Covering a molecule with small reduced density matrices: one N–Cl σ bond and three lone pairs of the molecule CCBN(C)Cl

The molecule C₃H₉BClN (SMILES CCBN(C)Cl, with its heavy atoms numbered from the left). Its heavy atoms lie in the xy plane. Bond lengths in Å: N–Cl 1.75. We keep 8 electrons in 7 localized RHF/6-31G orbitals, and freeze the other 48. Filled in the mean field: 1 = s(Cl), 2 = σ(N–Cl), 3 = p(Cl), 4 = pz(Cl). Empty: 5 = σ*(N–Cl), 6 = outer pz(Cl), 7 = outer p(Cl). Outer orbitals lie beyond the valence shells.

H = Σ h_pq E_pq + ½ Σ (pq|rs)(E_pq E_rs − δ_qr E_ps), where E_pq = a_p†a_q + b_p†b_q, and a and b annihilate up and down electrons. Our bounds are for this finite model, defined by these rounded integrals, with h_pq = h_qp, (pq|rs) = (qp|rs) = (rs|pq) and all others zero. Repulsion integrals under 8 were replaced by their mean field. All energies are in millihartree.
h11 = −4257, h22 = −3734, h33 = −3674, h44 = −3664, h55 = −3005, h66 = −2300, h77 = −2270, h12 = −281, h15 = 105, h23 = 2, h25 = 479, h37 = 654, h46 = 667, h57 = −1
(11|11) = 605, (11|22) = 407, (11|33) = 529, (11|44) = 528, (11|55) = 409, (11|66) = 411, (11|77) = 416, (22|22) = 596, (22|33) = 411, (22|44) = 410, (22|55) = 554, (22|66) = 331, (22|77) = 331, (33|33) = 534, (33|44) = 473, (33|55) = 397, (33|66) = 376, (33|77) = 416, (44|44) = 532, (44|55) = 395, (44|66) = 413, (44|77) = 379, (55|55) = 565, (55|66) = 323, (55|77) = 324, (66|66) = 357, (66|77) = 323, (77|77) = 361
(12|12) = 38, (13|13) = 111, (14|14) = 111, (15|15) = 53, (16|16) = 29, (17|17) = 30, (23|23) = 22, (24|24) = 22, (25|25) = 160, (34|34) = 30, (35|35) = 19, (36|36) = 9, (37|37) = 72, (45|45) = 18, (46|46) = 72, (47|47) = 9, (56|56) = 8, (57|57) = 8, (67|67) = 18
(11|12) = −14, (11|15) = 30, (11|25) = −117, (11|37) = −122, (11|46) = −124, (22|12) = 49, (22|15) = −64, (22|25) = 48, (22|37) = −73, (22|46) = −76, (33|12) = 20, (33|15) = −13, (33|25) = −93, (33|37) = −111, (33|46) = −99, (44|12) = 19, (44|15) = −12, (44|25) = −93, (44|37) = −96, (44|46) = −112, (55|12) = 25, (55|15) = −45, (55|25) = 76, (55|37) = −71, (55|46) = −73, (66|12) = 11, (66|25) = −62, (66|37) = −59, (66|46) = −61, (77|12) = 10, (77|25) = −64, (77|37) = −62, (77|46) = −61
(12|15) = −42, (12|25) = −9, (12|37) = −11, (12|46) = −11, (13|17) = −40, (13|23) = 20, (13|27) = −10, (13|35) = −17, (13|57) = 16, (14|16) = −41, (14|24) = 20, (14|26) = −11, (14|45) = −16, (14|56) = 16, (15|25) = −16, (15|37) = 10, (15|46) = 10, (16|24) = −9, (16|45) = 9, (17|23) = −9, (17|35) = 9, (23|35) = −19, (23|57) = 9, (24|45) = −19, (24|56) = 9, (25|37) = 40, (25|46) = 40, (26|45) = 8, (34|67) = 19, (35|57) = −9, (36|47) = 9, (37|46) = 54, (45|56) = −9

We want to raise a lower bound on the energy E of the lowest singlet by treating small clusters of orbitals exactly. Which clusters should they be, and how much does it matter that they agree where they overlap? The variational 2-RDM (two-electron reduced density matrix) lower bound, or bootstrap, is a semidefinite program. Its unknowns are the one- and two-body moments (expectation values), and it minimizes ⟨H⟩ under conditions that the true state meets. The moments that it finds, the minimizer, need not be those of any state. They can be taken real, and averaged over spin rotations and the changes of orbitals' signs that leave H unchanged. We start with the sum rules ⟨N⟩ = 8, ⟨E_pq N⟩ = 8⟨E_pq⟩ and ⟨S²⟩ = 0, and with ⟨O†O⟩ ≥ 0 for every O that removes two electrons (the P condition), adds two (Q) or moves one (G). At each step we try several further conditions, and keep the cheapest that gains at least two thirds as much as the best.

For orbital 1, say, α1 = a1†a1, β1 = b1†b1, α1′ = 1 − α1, n1 = E11, m1 = 2 − n1, S1 is its spin, and z1, s1 and d1 project on zero, single and double occupation. A configuration lists the number of electrons in each orbital. The upper bound comes from a trial state, here the lowest singlet eigenvector, at −18066.674. Its main configurations, with their weights rounded down, are 2222000 97.3%, 2022200 1.4%, 2211011 0.25%, 2220020 0.15%, 1122200 0.15%, 2202002 0.13%. Numbers are computed in floating point unless they are called proved. Proved bounds are rounded outwards. Unproved energies and gains can be off by 1 in their last digit, as we round them so that they add up. Working uses the printed numbers, an expectation value given without working uses the unrounded moments, and a 0 may be a small number rounded.

Step 1. P, Q and G give −18068.216, which leaves a gap of 1.542. We show a few of the moments, rounded, in units of 10⁻⁵. We mostly pick ones that differ a lot from the trial state's, or that a test below depends on.
moment | meaning | trial state | minimizer
z1 | s(Cl) empty | 80 | 121
m1n7 | holes in s(Cl) times electrons in outer p(Cl) | 47 | 217
m3n7 | holes in p(Cl) times electrons in outer p(Cl) | 971 | 1060
n5n7 | electrons in σ*(N–Cl) times electrons in outer p(Cl) | 173 | 521
S1·S2 | spin correlation of s(Cl) and σ(N–Cl) | −117 | −122
S2·S4 | spin correlation of σ(N–Cl) and pz(Cl) | −36 | −141
E63E74 | electrons from p(Cl) to outer pz(Cl) and from pz(Cl) to outer p(Cl) | 3082 | 2203
Against the trial state, the minimizer changes the terms of H that move no electrons by +1.99. Among the others, it saves most on moving two electrons from p(Cl) and pz(Cl) to outer pz(Cl) and outer p(Cl) (−0.79), then two electrons from σ(N–Cl) and pz(Cl) to σ*(N–Cl) and outer pz(Cl) (−0.63), then a pair from s(Cl) to outer pz(Cl) (−0.45).
With K = n5 + n6 + n7 electrons excited, ⟨K(K − 1)⟩/⟨K⟩ would be 1 for double excitations alone. It is 1.02 in the trial state and 1.28 in the minimizer, whose excitations come in larger bunches.

Erdahl's T1 condition is ⟨O†O + OO†⟩ ≥ 0 for any sum O of products of three annihilators. The three-body terms cancel. T2 is like T1, but for products of a creator followed by two annihilators. The negative eigenvalues of the whole T1 matrix, over spin orbitals, add up to −2497 in those units, with most weight on products of the orbitals 137 (8%), 456 (6%), 255 (6%) and 237 (5%). Those of T2 add up to −14530, led by 2†25 (3%), 5†25 (3%), 5†37 (2%) and 2†46 (2%).

To find the numbered tests, we scan thousands of simple inequalities at the minimizer, and pick a few that it breaks, favouring short ones with a large estimated gain.

(1) The spin of σ(N–Cl) can couple to s(Cl) only while that holds one electron, and S1·S2 is −¾ in a singlet and ¼ in a triplet. So S1·S2 ≥ −¾ s1.
⟨¾ s1 + S1·S2⟩ = ¾(144) + (−122) = −14, which is impossible. The trial state gives 18.6.

(2) X = α1′ + α3′ − α7 takes integer values, so X(X − 1) ≥ 0.
⟨½X(X − 1)⟩ = ⟨α7 + α1′α3′ − α1′α7 − α3′α7⟩ = 378 + 10 − 52 − 365 = −29, which is impossible. The trial state gives 5.9.

We can ask that a few orbitals have a positive reduced density matrix, with only the electron numbers and spins that the other orbitals can complete. Its higher moments are new unknowns, shared with any other condition on those orbitals.
A condition's cost is its number of Lagrange multipliers: one for an equation or inequality, and r(r + 1)/2 for each spin block with r rows, which makes 3724 for P, Q and G. Its least eigenvalue is that of its matrix at the current minimizer, in the moments' units, with a row for each distinct product of operators. Its gain is the rise in the bound when we add it and solve again. A density matrix has a row for each allowed state. Higher moments are chosen to make the least eigenvalue as large as possible, even where kept conditions share them.
We rank the small sets of orbitals by an estimate of their gain, and try the leading ones and a few others. Once we have kept two sets of four orbitals, we rank only sets of three, and try a set of four only if a test points to it or it was a runner-up in the last step.
condition | cost | least eigenvalue | gain
density matrix of {1,2} | 15 | −3.9 | 0.036
density matrix of {1,2,5} | 105 | −3.9 | 0.185
density matrix of {1,3,7} | 105 | −1.8 | 0.076
density matrix of {1,4,6} | 105 | −3.0 | 0.077
density matrix of {3,5,7} | 105 | −3.3 | 0.051
density matrix of {3,6,7} | 105 | −2.8 | 0.068
density matrix of {1,2,5,7} | 902 | −2.4 | 0.336
density matrix of {3,4,6,7} | 902 | −1.6 | 0.278
We keep the density matrix of {1,2,5,7}, and the gap falls to 1.206.

T2′ extends T2 by letting each of its two squares add its own single annihilators, on any of the same orbitals, to O. Braces limit O to some orbitals. Doublet or quartet limits O to that spin. An independent density matrix keeps its higher moments to itself, which matters only if it has two or more orbitals in common with another. Three-positivity is ⟨O†O⟩ ≥ 0 for every O with terms of degree one and three, with the three-body moments as new unknowns.
How much of that density matrix was needed? Each of these follows from it, and is tried in its place.
condition | cost | least eigenvalue | gain | part of its gain
T1 on {1,2,5,7} | 220 | −26 | 0.024 | 7%
quartet T2 on {1,2,5,7} | 300 | −29 | 0.127 | 38%
density matrices of {1,2,5}, {1,2,7}, {1,5,7} and {2,5,7} | 420 | −3.9 | 0.210 | 62%
independent density matrices of {1,2,5}, {1,2,7}, {1,5,7} and {2,5,7} | 420 | – | 0.200 | 60%
T2′ on {1,2,5,7} | 2928 | −67 | 0.183 | 54%
T1 on {1,2,5,7} plus T2′ on {1,2,5,7} | 3148 | – | 0.184 | 55%
three-positivity on {1,2,5,7} | 5732 | −53 | 0.297 | 88%

Step 2.
moment | meaning | trial state | minimizer
d7 | outer p(Cl) doubly occupied | 153 | 171
m1n7 | holes in s(Cl) times electrons in outer p(Cl) | 47 | 168
m4n5 | holes in pz(Cl) times electrons in σ*(N–Cl) | 223 | 467
S2·S4 | spin correlation of σ(N–Cl) and pz(Cl) | −36 | −95
E63E74 | electrons from p(Cl) to outer pz(Cl) and from pz(Cl) to outer p(Cl) | 3082 | 2244
⟨K(K − 1)⟩/⟨K⟩ is 1.21, against 1.02 in the trial state.

(3) W = 5 S3·S7 − 3 S4·S7 vanishes unless outer p(Cl) has an unpaired electron. If only orbital 3 has one too, W ≥ −15/4, and if only 4 has, W ≥ −¾. If both have, W is ½ in the quartet and −4 or 3 in the doublets. So W ≥ −4 s7.
⟨4 s7 + 5 S3·S7 − 3 S4·S7⟩ = 4(391) + 5(−294) − 3(77) = −137, which is impossible. The trial state gives 80.

(4) X = α1′ + β3′ − β7 takes integer values, so X(X − 1) ≥ 0.
⟨½X(X − 1)⟩ = ⟨β7 + α1′β3′ − α1′β7 − β3′β7⟩ = 367 + 15 − 42 − 356 = −16, which is impossible. The trial state gives 11.6.

condition | cost | least eigenvalue | gain if independent | gain
density matrix of {1,3,7} | 105 | −1.7 | 0.059 | 0.066
density matrix of {2,4,6} | 105 | −4.3 | – | 0.043
density matrix of {3,4,7} | 105 | −1.9 | – | 0.036
density matrix of {3,5,7} | 105 | −1.6 | 0.016 | 0.016
density matrix of {3,6,7} | 105 | −2.1 | – | 0.051
density matrix of {4,5,6} | 105 | −2.8 | – | 0.049
density matrix of {2,4,5,6} | 902 | −2.4 | 0.307 | 0.326
density matrix of {3,4,6,7} | 902 | −1.4 | – | 0.240
We keep the density matrix of {2,4,5,6}, and the gap falls to 0.880.

Step 3. The unit is now 10⁻⁴.
moment | meaning | trial state | minimizer
m3n5 | holes in p(Cl) times electrons in σ*(N–Cl) | 25 | 42
m3n7 | holes in p(Cl) times electrons in outer p(Cl) | 97 | 105
n5n7 | electrons in σ*(N–Cl) times electrons in outer p(Cl) | 17 | 33
n6n7 | electrons in outer pz(Cl) times electrons in outer p(Cl) | 27 | 42
E63E74 | electrons from p(Cl) to outer pz(Cl) and from pz(Cl) to outer p(Cl) | 308 | 249

The negative eigenvalues of T1 add up to −120, led by 357 (7%), 377 (6%), 146 (6%) and 337 (6%). Those of T2 add up to −570, led by 6†37 (3%), 3†25 (2%), 2†37 (2%) and 5†37 (2%).

(5) This tests the spins and occupations of p(Cl), outer pz(Cl) and outer p(Cl) with the T2 operators u = a6†a3a7, v = b6†b3a7 and w = b7†a3b6, writing (u,v) for ⟨u†v + vu†⟩.
(u,u) = ⟨α3α6′α7 + α3′α6α7′⟩ = ⟨α7 + α3′α6 − α3′α7 − α6α7⟩ = 37 + 6 − 36 − 8 = −1, which is already impossible
(v,v) = ⟨β3β6′α7 + β3′β6α7′⟩ = ⟨α7 + β3′β6 − β3′α7 − β6α7⟩ = 37 + 6 − 17 − 13 = 13
(w,w) = ⟨α3β6β7′ + α3′β6′β7⟩ = ⟨β6 − α3′β6 + α3′β7 − β6β7⟩ = 39 − 11 + 17 − 8 = 37
(u,v) = ⟨a3†b6†b3a6⟩ = −4
(u,w) = ⟨a7†b7†b6a6⟩ = 4
(v,w) = 0
For O = 7u + 2v − w, (O,O) = 49(−1) + 4(13) + 37 + 28(−4) − 14(4) − 4(0) = −128, which is impossible. The trial state gives 88.

condition | cost | least eigenvalue | gain if independent | gain
density matrix of {1,3,7} | 105 | −0.20 | 0.057 | 0.068
density matrix of {2,3,7} | 105 | −0.19 | 0.036 | 0.036
density matrix of {3,4,6} | 105 | −0.07 | 0.011 | 0.013
density matrix of {3,5,7} | 105 | −0.22 | 0.038 | 0.040
density matrix of {3,6,7} | 105 | −0.22 | – | 0.062
density matrix of {3,4,6,7} | 902 | −0.11 | 0.189 | 0.192
The last addition has raised the gain of the density matrix of {3,5,7} from 0.016 to 0.040. We keep the density matrix of {3,4,6,7}, and the gap falls to 0.688.

Step 4.
moment | meaning | trial state | minimizer
m2m3 | holes in σ(N–Cl) times holes in p(Cl) | 16 | 28
m2n7 | holes in σ(N–Cl) times electrons in outer p(Cl) | 16 | 28
n5n7 | electrons in σ*(N–Cl) times electrons in outer p(Cl) | 17 | 33
E52² | a pair from σ(N–Cl) to σ*(N–Cl) | −2430 | −2448
E73E64 | electrons from p(Cl) to outer p(Cl) and from pz(Cl) to outer pz(Cl) | −994 | −1029
Against the trial state, the minimizer changes the terms of H that move no electrons by +1.03. Among the others, it saves most on moving two electrons from p(Cl) and pz(Cl) to outer pz(Cl) and outer p(Cl) (−0.35), then a pair from σ(N–Cl) to σ*(N–Cl) (−0.28), then a pair from s(Cl) to σ*(N–Cl) (−0.25).

condition | cost | least eigenvalue | gain if independent | gain
density matrix of {1,3,7} | 105 | −0.09 | 0.027 | 0.048
density matrix of {2,3,5} | 105 | −0.06 | 0.006 | 0.006
density matrix of {2,3,7} | 105 | −0.10 | 0.015 | 0.025
We keep the density matrix of {1,3,7}, and the gap falls to 0.640.

In one more step we solve with 5 conditions, but the one that we would keep narrows the gap by only 3%. We stop without it.

These four additions cost 2811. Leaving out each addition in turn would lose 0.241, 0.271, 0.172 and 0.048. For comparison, P, Q and G would leave 0.893 with the density matrices of all triples at a cost of 3675, or 0.623 with all of T1 at a cost of 6958, or 0.025 with all of T2′ at a cost of 74781.

For the conditions that we kept, the Lagrange multipliers write H as a constant plus terms with nonnegative expectation values (a sum-of-squares certificate, too long to print). Rounding them and the trial state, checking in exact arithmetic and rounding the result outwards proves −18067.315 ≤ E ≤ −18066.673.
Evaluating the certificate in the trial state shows where the remaining gap is, rounded so as to add up: 0.019 in P, 0.067 in Q, 0.403 in G, 0.085 in the density matrix of {1,2,5,7}, 0.028 in the density matrix of {2,4,5,6}, 0.028 in the density matrix of {3,4,6,7} and 0.010 in the density matrix of {1,3,7}.